18 particles with the Yukawa repulsion exp(−2r)/r in a periodic 2D cell

18 identical classical particles lie in a periodic cell of area 18, which is a rhombus with cos γ = 1/4. They and their images interact by v(r) = exp(−2r)/r. Enclose e₀, the least value of the energy per particle e.

Bounds, including those on the frustration, are rounded outwards (lower ones down, upper ones up). Gaps come from the printed bounds.

The edges are 4.312, 4.312, and the wave exp(2πik·x) with indices (n₁ n₂) has k² = q/34.857, where q = 2n₁² + 2n₂² − n₁n₂. Take Ewald's split v = s + w with s = ∫ exp(−τr²) exp(−1/τ) dτ/√(πτ) over τ > π, and let a hat denote the Fourier transform. Then e = b + ½ Σ s(r) + ½ Σ m ŵ(k). The first sum is over a particle's partners and images, averaged over particles, and the second over k ≠ 0, with m = |Σ exp(2πik·x)|²/324. The constant is b = [ŵ(0) − w(0)]/2 = 0.36505. Both sums are nonnegative, so e₀ ≥ 0.3650.

A Bravais lattice fits if its reciprocal basis has integer indices with determinant ±18. The best found are:
basis | q | first three r (partners) | ½ Σ s | ½ Σ m ŵ | e, at most
(4 2) (3 −3) | 32, 45 | 0.958 (2), 1.136 (2), 1.161 (2) | 0.018584 | 0.016019 | 0.39966
(4 2) (1 −4) | 32, 38 | 0.958 (2), 1.044 (2), 1.397 (2) | 0.02020 | 0.01735 | 0.40261
(1 4) (5 2) | 30, 48 | 0.928 (2), 1.173 (4), 1.76 (4) | 0.02110 | 0.01803 | 0.40418
(3 3) (2 −4) | 27, 48 | 0.88 (2), 1.173 (2), 1.279 (2) | 0.0273 | 0.0229 | 0.4153
The best of 304 numerical descents is lower by 4×10⁻⁵. A particle's nearest partners average 0.56 at 0.95–0.96, 1.11 at 0.97–1.00, 0.67 at 1.01–1.02, 0.11 at 1.04, 0.22 at 1.05 and 0.78 at 1.07–1.08, and its verified energy gives e₀ ≤ 0.39962.

Following Delsarte and Yudin, move a function g(x) = Σ g_k cos(2πk·x)/18 from the first sum to the second. Both stay nonnegative if g lies below s summed over images and g_k ≥ −ŵ(k), and the bound rises by [g₀ − g(0)]/2. Linear programs find g, and Taylor bounds on boxes prove the inequality. Gaps are relative to the 0.0346 between b and the upper bound. Unused waves have g_k = 0, so their ½ Σ m ŵ is dropped, which is listed for the best trial on the same scale. The relaxed (dual) optimum can give an unused wave an impossible m ≤ −0.002, and the first with k² < 5.5 is named.
q up to | waves | lower bound | gap | dropped | violated | seconds
8 | 16 | 0.3671 | 94% | 46% | m(2 −1) = −0.44 | 0.1
23 | 40 | 0.3795 | 58% | 43% | m(3 3) = −0.42 | 0.2
38 | 66 | 0.3888 | 31% | 4.6% | m(5 3) = −0.13 | 0.3
75 | 124 | 0.39469 | 14% | under 0.1% | m(6 −1) = −0.056 | 0.6
113 | 184 | 0.39532 | 12% | under 0.1% | m(8 1) = −0.022 | 0.9
173 | 284 | 0.39537 | 12% | under 0.1% | m(7 −5) = −0.12 | 1.2
So 0.39537 ≤ e₀ ≤ 0.39962.

Some waves of the best certificate, with m averaged over those related by symmetry (uncertified; 0 means zero within the solvers' tolerance):
indices | number | q | k | ŵ | ŵ + g_k | m, relaxed | m, trial
(1 0) | 4 | 2 | 0.240 | 0.798 | 0.832 | 0 | 2×10⁻⁵
(1 1) | 2 | 3 | 0.293 | 0.642 | 0.670 | 0 | 0.00056
(1 −1) | 2 | 5 | 0.379 | 0.434 | 0.448 | 0 | 1×10⁻⁸
(2 −2) | 2 | 20 | 0.757 | 0.0480 | 0.0331 | 0 | 7×10⁻⁵
(3 2) | 4 | 20 | 0.757 | 0.0480 | 0.0315 | 0 | 0.0087
(3 −1) | 4 | 23 | 0.812 | 0.0330 | 0.0183 | 0 | 0.0021
(3 3) | 2 | 27 | 0.880 | 0.0203 | 0.00528 | 0 | 2×10⁻⁵
(4 1) | 4 | 30 | 0.928 | 0.0142 | 0.0017 | 0 | 6×10⁻⁵
(3 −2) | 4 | 32 | 0.958 | 0.0113 | 0.00021 | 0 | 0.19
(4 0) | 4 | 32 | 0.958 | 0.0113 | 0 | 0.14 | 0.039
(4 2) | 4 | 32 | 0.958 | 0.0113 | 0 | 0.00035 | 0.00057
(4 −1) | 4 | 38 | 1.044 | 0.00570 | 0 | 0.40 | 0.23
(4 3) | 4 | 38 | 1.044 | 0.00570 | 0 | 0.36 | 0.49
(3 −3) | 2 | 45 | 1.136 | 0.00263 | 0 | 0.13 | 0.024
(5 1) | 4 | 47 | 1.161 | 0.00211 | 0 | 0.10 | 0.16
(4 −2) | 4 | 48 | 1.173 | 0.00190 | 0 | 0.10 | 0.082
(4 4) | 2 | 48 | 1.173 | 0.00190 | 0 | 0.27 | 0.0012
(5 2) | 4 | 48 | 1.173 | 0.00190 | 0 | 0.014 | 0.0002
(5 0) | 4 | 50 | 1.198 | 0.00153 | 0 | 0.25 | 0.076
(5 3) | 4 | 53 | 1.233 | 0.00111 | 0.0010 | 0 | 3×10⁻⁵
Over all waves, and from unrounded values, the trial's ½ Σ (ŵ + g_k) m is 56% of the gap, with 13% from (3 2), and its pairs' s − g is the rest.

The infinite triangular crystal has e = 0.39354. This cell provably frustrates it, by between 0.0018 and 0.0061 per particle.